Contact forces on a line: energy bounds for ABC with masses 2 : 1 : 3

Particles on a continuous line, at zero total momentum, have H = Σpᵢ²/2mᵢ − Σgᵢⱼ δ(xᵢ − xⱼ), with ħ = 1, masses m_A = 2, m_B = 1 and m_C = 3, and couplings g_AC = 3, g_BC = 2 and g_AB = 1, 2 or 5. Bound the bottom E of the spectrum of ABC, and test its stability.

Bounds given as decimals are rounded outwards (lower ones down, upper ones up), and decimal values of ε down. Percentages come from the printed numbers.

Pairs. If the kinetic energy is shared out as Σaᵢⱼpᵢⱼ², with pᵢⱼ conjugate to xᵢ − xⱼ, each attractive pair contributes at least −g²/4a. With μ the reduced mass, the naive a = 1/(4μ) drops the pairs' overall motion, and Hall and Post's a = (mᵢ + mⱼ)/(2μΣm) does not. Their optimized version also mixes spectators' momenta into each pᵢⱼ (particles are numbered alphabetically). Percentages are gaps to the best upper bound, relative to its size.
For g_AB = 1, the attractive pairs AB, AC and BC get a = (3/8, 5/24, 1/3) and E ≥ −2/3 − 54/5 − 3 = −217/15 (72%), or a = (3/8, 25/72, 4/9) and E ≥ −2/3 − 162/25 − 9/4 ≥ −9.397 (12%). With p₁₂ = (p₁ − p₂)/2 + (4/13)p₃, p₁₃ = (p₁ − p₃)/2 − (1/8)p₂ and p₂₃ = (p₂ − p₃)/2 − (3/8)p₁, the shares can be a = (0.25232, 0.40037, 0.44575), rounded down, and E ≥ −8.855 (5.6%).
For g_AB = 2, the attractive pairs AB, AC and BC get a = (3/8, 5/24, 1/3) and E ≥ −8/3 − 54/5 − 3 = −247/15 (60%), or a = (3/8, 25/72, 4/9) and E ≥ −8/3 − 162/25 − 9/4 ≥ −11.40 (11%). With p₁₂ = (p₁ − p₂)/2 + (1/4)p₃, p₁₃ = (p₁ − p₃)/2 − (1/14)p₂ and p₂₃ = (p₂ − p₃)/2 − (3/10)p₁, the shares can be a = (0.3819, 0.3774, 0.3824), rounded down, and E ≥ −11.20 (8.8%).
For g_AB = 5, the attractive pairs AB, AC and BC get a = (3/8, 5/24, 1/3) and E ≥ −50/3 − 54/5 − 3 = −457/15 (58%), or a = (3/8, 25/72, 4/9) and E ≥ −50/3 − 162/25 − 9/4 ≥ −25.40 (32%). With p₁₂ = (p₁ − p₂)/2 + (5/26)p₃, p₁₃ = (p₁ − p₃)/2 + (1/10)p₂ and p₂₃ = (p₂ − p₃)/2 − (1/10)p₁, the shares can be a = (0.6046, 0.3174, 0.2625), rounded down, and E ≥ −21.24 (10%).

Orderings. Cut space into the orderings of the particles, and split each contact's g into shares y and y′ for the two orderings that meet there. In one ordering, give the particles numbers u that step up by y from left to right. Completing the squares |∂ᵢΨ + 2mᵢuᵢΨ|², with Σmu shifted to 0, absorbs those shares and leaves the energy ε = −2[Σmu² − (Σmu)²/Σm], so E ≥ min ε. One choice is y = g/2. Another is Barta's, 2mᵢuᵢ = −∂ᵢ ln ψ for ψ = exp(−Σκᵢⱼ|xᵢ − xⱼ|) with κ = μg, and then ε is ψ's local energy. Mirror images are counted together.
For g_AB = 1, κ = 2/3 (AB), 18/5 (AC) and 3/2 (BC).
ordering | ε for y = g/2 | 2mu from ψ | its ε
ABC | −17/3 | −64/15, −5/6, 51/10 | −277/30
ACB | −29/3 | −64/15, 21/10, 13/6 | −229/30
BAC | −26/3 | −13/6, −44/15, 51/10 | −53/6
Halving is limited by ACB, where u = (0, 3/2, 5/2) and E ≥ −2[13 − 7²/6] = −29/3 (15%). Barta's choice is limited by ABC, and gives E ≥ −277/30 (10%).
For g_AB = 2, κ = 4/3 (AB), 18/5 (AC) and 3/2 (BC).
ordering | ε for y = g/2 | 2mu from ψ | its ε
ABC | −29/3 | −74/15, −1/6, 51/10 | −313/30
ACB | −29/3 | −74/15, 21/10, 17/6 | −65/6
BAC | −137/12 | −17/6, −34/15, 51/10 | −289/30
Halving is limited by BAC, where u = (0, 1, 5/2) and E ≥ −2[83/4 − (19/2)²/6] = −137/12 (11%). Barta's choice is limited by ACB, and gives E ≥ −65/6 (5.3%).
For g_AB = 5, κ = 10/3 (AB), 18/5 (AC) and 3/2 (BC).
ordering | ε for y = g/2 | 2mu from ψ | its ε
ABC | −89/3 | −104/15, 11/6, 51/10 | −541/30
ACB | −29/3 | −104/15, 21/10, 29/6 | −733/30
BAC | −74/3 | −29/6, −4/15, 51/10 | −481/30
Halving is limited by ABC, where u = (0, 5/2, 7/2) and E ≥ −2[43 − 13²/6] = −89/3 (54%). Barta's choice is limited by ACB, and gives E ≥ −733/30 (27%).

Best shares. Maximizing min ε, with y + y′ ≥ g at each contact, is a convex problem, whose solution is rounded here. The last column compares its multipliers with the orderings' probabilities in the best one-term trial state, each rounded so that they add up to 1. For g_AB = 1:
ordering | y | ε | probability
ABC | 0.625, 1.204 | −8.401 | 0.200 / 0.191
ACB | 1.471, 0.796 | −8.388 | 0.422 / 0.435
BAC | 0.375, 1.529 | −8.395 | 0.378 / 0.374
So E ≥ −8.401, and with six decimals in y, E ≥ −8.3929 (0.072%, 0.06 s).
For g_AB = 2:
ordering | y | ε | probability
ABC | 1.12, 0.948 | −10.29 | 0.222 / 0.217
ACB | 1.536, 1.052 | −10.30 | 0.407 / 0.403
BAC | 0.88, 1.464 | −10.30 | 0.371 / 0.380
So E ≥ −10.30, and with six decimals in y, E ≥ −10.2925 (0.029%, 0.02 s).
For g_AB = 5:
ordering | y | ε | probability
ABC | 2.567, 0.165 | −19.35 | 0.271 / 0.281
ACB | 1.857, 1.835 | −19.36 | 0.355 / 0.321
BAC | 2.433, 1.143 | −19.35 | 0.374 / 0.398
So E ≥ −19.36, and with six decimals in y, E ≥ −19.349 (0.39%, 0.02 s).

Upper bounds. The state exp(−Σ c × gap between neighbours) is continuous if each rate c depends only on the two groups that the gap separates, and an ordering then has weight Π1/c, as does its mirror image.
For g_AB = 1, ψ has c = 64/15 (A|BC), 13/6 (B|AC) and 51/10 (C|AB), and the weighted mean of its ε gives E ≤ −8.377. Rates (4.3, 2.2, 5) give −8.3831, and a sum of six such terms gives −8.3869 (0.7 s).
For g_AB = 2, ψ has c = 74/15 (A|BC), 17/6 (B|AC) and 51/10 (C|AB), and the weighted mean of its ε gives E ≤ −10.28. Rates (4.9, 2.8, 5.2) give −10.2854, and a sum of six such terms gives −10.2895 (0.3 s).
For g_AB = 5, ψ has c = 104/15 (A|BC), 29/6 (B|AC) and 51/10 (C|AB), and the weighted mean of its ε gives E ≤ −19.14. Rates (6.8, 4.8, 5.5) give −19.216, and a sum of six such terms gives −19.274 (1.6 s).

Result. The same method bounds the fragments, whose energies are the break-up thresholds. For g_AB = 1, −8.3929 ≤ E ≤ −8.3869. The thresholds obey E(AC) ≥ −27/5, E(BC) ≥ −3/2 and E(AB) ≥ −1/3, so ABC is stable by at least 2.9. For g_AB = 2, −10.2925 ≤ E ≤ −10.2895. The thresholds obey E(AC) ≥ −27/5, E(BC) ≥ −3/2 and E(AB) ≥ −4/3, so ABC is stable by at least 4.8. For g_AB = 5, −19.349 ≤ E ≤ −19.274. The thresholds obey E(AB) ≥ −25/3, E(AC) ≥ −27/5 and E(BC) ≥ −3/2, so ABC is stable by at least 10.